A moment hierarchy for spins 1/2 on a trivalent cage of 4 quadrilaterals, 4 pentagons and 8 hexagons

All 28 sites have spin s = 1/2. H = Σ J Sᵢ·Sⱼ over 42 bonds:
J = 1 on the path 1–2–…–28, 1–4, 1–6, 2–16, 3–19, 5–21, 7–15, 8–22, 9–14, 10–28, 11–27, 12–26, 13–17, 18–25, 20–24, 23–28
It has 2.7×10⁸ states and 8 site symmetries. Enclose its ground-state energy E₀.

Bounds are rounded outwards (lower ones down, upper ones up). Gaps and percentages come from the printed bounds.

Luttinger–Tisza. As a matrix, J + diag(μ) ⪰ 0 for μ = 3 on {1…6,10,11,12,26,27,28}, 2.77 on {7,8,9,13,16,17,18,19,21,22,23,25} and 2.13 on {14,15,20,24}. Then H + ½Σ μSᵢ² is a sum of squares, and E₀ ≥ −½Σ μ s(s+1) = −½(12×3×0.75 + 12×2.77×0.75 + 4×2.13×0.75) ≥ −29.160. With s² instead, unentangled states have ⟨H⟩ ≥ −9.720.

Or split H into solvable pieces and their symmetry images, and add up the minima. S(A) sums the spins on the sites A:
  0.5 S₁·S(2,4,6) ≥ −0.5×(1/2)×(3/2 + 1) = −0.625; likewise S₄·S(1,3,5), S₁₁·S(10,12,27) and S₂₇·S(11,26,28)
  0.5 S₂·S(1,3,16) ≥ −0.5×(1/2)×(3/2 + 1) = −0.625 [8 images]
  0.5 S₇·S(6,8,15) ≥ −0.5×(1/2)×(3/2 + 1) = −0.625 [8 images]
  0.5 S₈·S(7,9,22) ≥ −0.5×(1/2)×(3/2 + 1) = −0.625; likewise S₁₇·S(13,16,18), S₁₈·S(17,19,25) and S₂₂·S(8,21,23)
  0.5 S₁₄·S(9,13,15) ≥ −0.5×(1/2)×(3/2 + 1) = −0.625; likewise S₁₅·S(7,14,16), S₂₀·S(19,21,24) and S₂₄·S(20,23,25)
Pairs in several pieces get their full J: 2×0.5 = 1 on 1–2, 1–4, 2–3, 2–16, 7–8, 7–15, 8–22, 14–15 (and pairs equivalent by symmetry). So E₀ ≥ −4×0.625 − 8×0.625 − 8×0.625 − 4×0.625 − 4×0.625 = −17.5. Luttinger–Tisza's optimum would make 0.5 S₁·S(2,4,6) ≈ −1.12, below its minimum.

Singlets on 1–2, 3–4, 5–6, 7–8, 9–10, 11–27, 12–13, 14–15, 16–17, 18–19, 20–24, 21–22, 23–28, 25–26 give E₀ ≤ −14×0.75 = −10.5.

Matrix-product states of spin 0 keeping 10, 30, 100 and 300 multiplets (13 s) certify E₀ ≤ −14.929, −15.047, −15.057 and −15.057. From below, minimize ⟨H⟩ over moments that obey ⟨O†O⟩ ≥ 0 for O in a growing span of operators, and two commutator conditions that any ground state meets. Quadratics are Sᵢ·Sⱼ, Sᵢ×Sⱼ and the symmetric traceless tensors SᵢᵃSⱼᵇ. Gaps are relative to the best trial energy, −15.057:
  the identity and the 28 spins, which is Luttinger–Tisza with the best μ (63 moments, <0.1 s): E₀ ≥ −29.158, gap 94%
  + quadratics on the 42 bonds (413 moments, 0.4 s): E₀ ≥ −16.276, gap 8.1%
  + ⟨[H, Sᵢ·Sⱼ×Sₖ]⟩ = 0 on connected sites, where it needs no new moments (413 moments, 0.3 s): no equation qualifies yet, so no gain
  + ⟨[O†, [H, O]]⟩ ≥ 0 on bonds (425 moments, 0.5 s): E₀ ≥ −15.936, gap 5.8%
So −0.5692 ≤ E₀/28 ≤ −0.5377. Entanglement gains at least −9.72 + 15.057 = 5.337, and the enclosure's width, 0.879, is 16% of that.

The quadratics gain 12.882 in reaching −16.276. That bound barely changes without Sᵢ·Sⱼ, falls to −18.145 (15% of the gain lost) without Sᵢ×Sⱼ and barely changes without the tensors.

Uncertified mean ⟨Sᵢ·Sⱼ⟩ in the last relaxation (trial state in brackets), for 64 of the 378 pairs:
  distance 1: −0.387 (−0.379) on 8 pairs like 1–2, −0.427 (−0.404) on 2 pairs like 1–4, −0.403 (−0.400) on 4 pairs like 2–3, −0.380 (−0.349) on 8 pairs like 2–16, −0.364 (−0.287) on 8 pairs like 7–8, −0.373 (−0.435) on 8 pairs like 7–15, −0.391 (−0.461) on 2 pairs like 8–22
  distance 2: 0.245 (0.216) on 8 pairs like 1–3
  distance 3: −0.168 (−0.111) on 8 pairs like 1–8
  distance 4: 0.082 (0.041) on 8 pairs like 1–9
The pieces' gap of 16% arises as the trial state's unrounded correlations give 0.5 S₁·S(2,4,6) ≈ −0.58 against −0.625, 0.5 S₂·S(1,3,16) ≈ −0.56 against −0.625, 0.5 S₇·S(6,8,15) ≈ −0.54 against −0.625, 0.5 S₈·S(7,9,22) ≈ −0.52 against −0.625 and 0.5 S₁₄·S(9,13,15) ≈ −0.47 against −0.625.

With ⟨H⟩ at most the trial energy, quadratics and commutators certify that in any ground state ⟨Sᵢ·Sⱼ⟩, averaged over the 8 pairs like 7–8, is in [−0.495, −0.089], out of [−0.75, 0.25]. Likewise S(S+1) ≤ 25, so the total spin is at most 4.